Ground-state bootstrap of three coupled Kerr oscillators with one-photon driving

Bosonic modes a, b and c have, with no cut-off on the number of quanta,
  H = a†²a² + 2a†a + 3(a† + a) + 2b†²b² − 2b†b + 2c†²c² − 2c†c + 0.25(a†b†a + a†ab) − 0.5(a†²c² + c†²a²).
Bound its lowest eigenvalue E₀ on both sides.

Bounds, including derived ones, are rounded outwards (lower ones down, upper ones up). Widths, growth factors and percentages come from the printed numbers.

Means are taken in a ground state, averaged over c → −c and complex conjugation, so they are real. The equations of motion are
  [a, H] = 2a†a² − a†c² + 0.25b†a + 0.25ab + 2a + 3
  [b, H] = 4b†b² + 0.25a†a − 2b
  [c, H] = −c†a² + 4c†c² − 2c
Stationarity, ⟨[O, H]⟩ = 0, gives
  O = a: 2⟨a†a²⟩ − ⟨c†²a⟩ + 0.25⟨ab⟩ + 0.25⟨b†a⟩ + 2⟨a⟩ + 3 = 0
  O = b: 4⟨b†b²⟩ + 0.25⟨a†a⟩ − 2⟨b⟩ = 0
  O = a²: 4⟨a†a³⟩ − 2⟨a†ac²⟩ + 0.5⟨a²b⟩ + 0.5⟨b†a²⟩ + 6⟨a²⟩ − ⟨c²⟩ + 6⟨a⟩ = 0
  O = a†b: −2⟨a†b†a²⟩ + 4⟨b†²ab⟩ + ⟨c†²ab⟩ + 0.25⟨a†a²⟩ − 0.25⟨b†ab⟩ − 0.25⟨b†²a⟩ − 4⟨b†a⟩ − 3⟨b⟩ = 0
  O = ab: 2⟨a†a²b⟩ + 4⟨b†ab²⟩ − ⟨b†c†²a⟩ + 0.25⟨a†a²⟩ + 0.25⟨ab²⟩ + 0.25⟨b†ab⟩ + 0.25⟨a⟩ + 3⟨b⟩ = 0
No operator lowers the ground energy, so ⟨O†[H, O]⟩ ≥ 0:
  O = a: −2⟨a†²a²⟩ + ⟨c†²a²⟩ − 0.5⟨a†ab⟩ − 2⟨a†a⟩ − 3⟨a⟩ ≥ 0
  O = a†: 2⟨a†²a²⟩ − ⟨c†²a²⟩ + 0.5⟨a†ab⟩ + 6⟨a†a⟩ + 3⟨a⟩ + 0.5⟨b⟩ + 2 ≥ 0
  O = b: −4⟨b†²b²⟩ − 0.25⟨a†ab⟩ + 2⟨b†b⟩ ≥ 0
  O = b†: 4⟨b†²b²⟩ + 0.25⟨a†ab⟩ + 6⟨b†b⟩ − 2 ≥ 0
  O = a†a: 2⟨c†²a²⟩ − 3⟨a⟩ ≥ 0
  O = a†b: 2⟨a†²b†a²b⟩ − ⟨b†c†²a²b⟩ − 4⟨a†b†²ab²⟩ − 0.25⟨a†²a²b⟩ + 0.5⟨a†b†ab²⟩ + 8⟨a†b†ab⟩ − 4⟨b†²b²⟩ − 0.5⟨a†ab⟩ + 3⟨b†ab⟩ + 0.5⟨b†b²⟩ + 4⟨b†b⟩ ≥ 0

With squares only, the optimum has ⟨(c†c − 1)(c†c − 2)⟩ = −0.073, which no whole number of quanta allows. Imposing the sign of such products, near the mean numbers that diagonalization gives for the Kerr modes and their total, closes 37% of its distance from the best upper bound found below.

By themselves, squares O†O with O above degree 2 add nothing, since their leading terms can't cancel. They count in the rows that impose both ⟨O†O⟩ ≥ 0 and ⟨O†[H, O]⟩ ≥ 0, which do not use the products. The table has the least and greatest ⟨H⟩ that the constraints allow, for all O up to a degree, from exactly checked semidefinite duals. The width between them is relative to 2.44, the best upper bound's gain over the best coherent state, whose energy is about −4.996.

constraints | free moments | lower | upper | width | seconds
squares only | 64 | −7.4829 | none | — | 0.1
squares and such products | 64 | −7.4649 | none | — | 0.2
both, degree 2 | 119 | −7.478 | −4.03 | 1.4 | 0.6
both, degree 3 | 444 | −7.4352 | −6.68 | 0.31 | 43

A trial state with 18 oscillator states a mode gives E₀ ≤ −7.4340. With constraints left out at degree 3, each bound's distance from the opposite end of the best interval, [−7.4352, −7.4340], grows by the factor in brackets:

restriction | lower | upper
O above degree 2 only annihilates | −7.461 (×23) | −4.53 (×3.8)
O above degree 2 has at most one creation operator | −7.445 (×9.2) | −5.27 (×2.9)
no O above degree 2 mixes modes | −7.471 (×31) | −5.31 (×2.8)
⟨O†[H, O]⟩ ≥ 0 only to degree 2, stationarity kept | −7.4361 (×1.8) | −5.34 (×2.8)
⟨O†O⟩ only to degree 2 | −7.458 (×20) | −6.31 (×1.5)

With ⟨H⟩ at most the trial state's energy, the constraints bound other means, beside uncertified values.

mean of | certified at degree 3 | an optimum with squares only
a†a | [0.9401, 0.9419] | 0.98
b†b | [1.0130, 1.0229] | 1.02
c†c | [1.028, 1.050] | 1.14
a†²a² | [0.6447, 0.6487] | 0.69
a† + a | [−1.9114, −1.9096] | −1.93
a†² + a² | [1.5303, 1.5339] | 1.54
a†b + b†a | [0.6440, 0.6510] | 0.68
a†b† + ab | [0.7165, 0.7231] | 0.77
a†b†ab | [0.9589, 0.9686] | 1.01

The best coherent state, rounded to a = −1, b = −0.8 and c = 0.9, gives E₀ ≤ −4.978. On the Fock states |0, 1, 1⟩, |1, 1, 1⟩, |1, 2, 1⟩, |2, 1, 1⟩, |3, 1, 1⟩,
  H = [−4, 3, 0, 0, 0; 3, −2, 0.25√2, 3√2, 0; 0, 0.25√2, 0, 0, 0; 0, 3√2, 0, 2, 3√3; 0, 0, 0, 3√3, 8],
and the vector (−0.93, 1, −0.05, −0.57, 0.19) gives E₀ ≤ −7.22. The ratio ⟨a†²a²⟩/⟨a†a⟩² is in [0.7266, 0.7340], so the number distribution is narrower than Poisson's. The variance of a + a† is in [0.757, 0.772], below the vacuum's 1.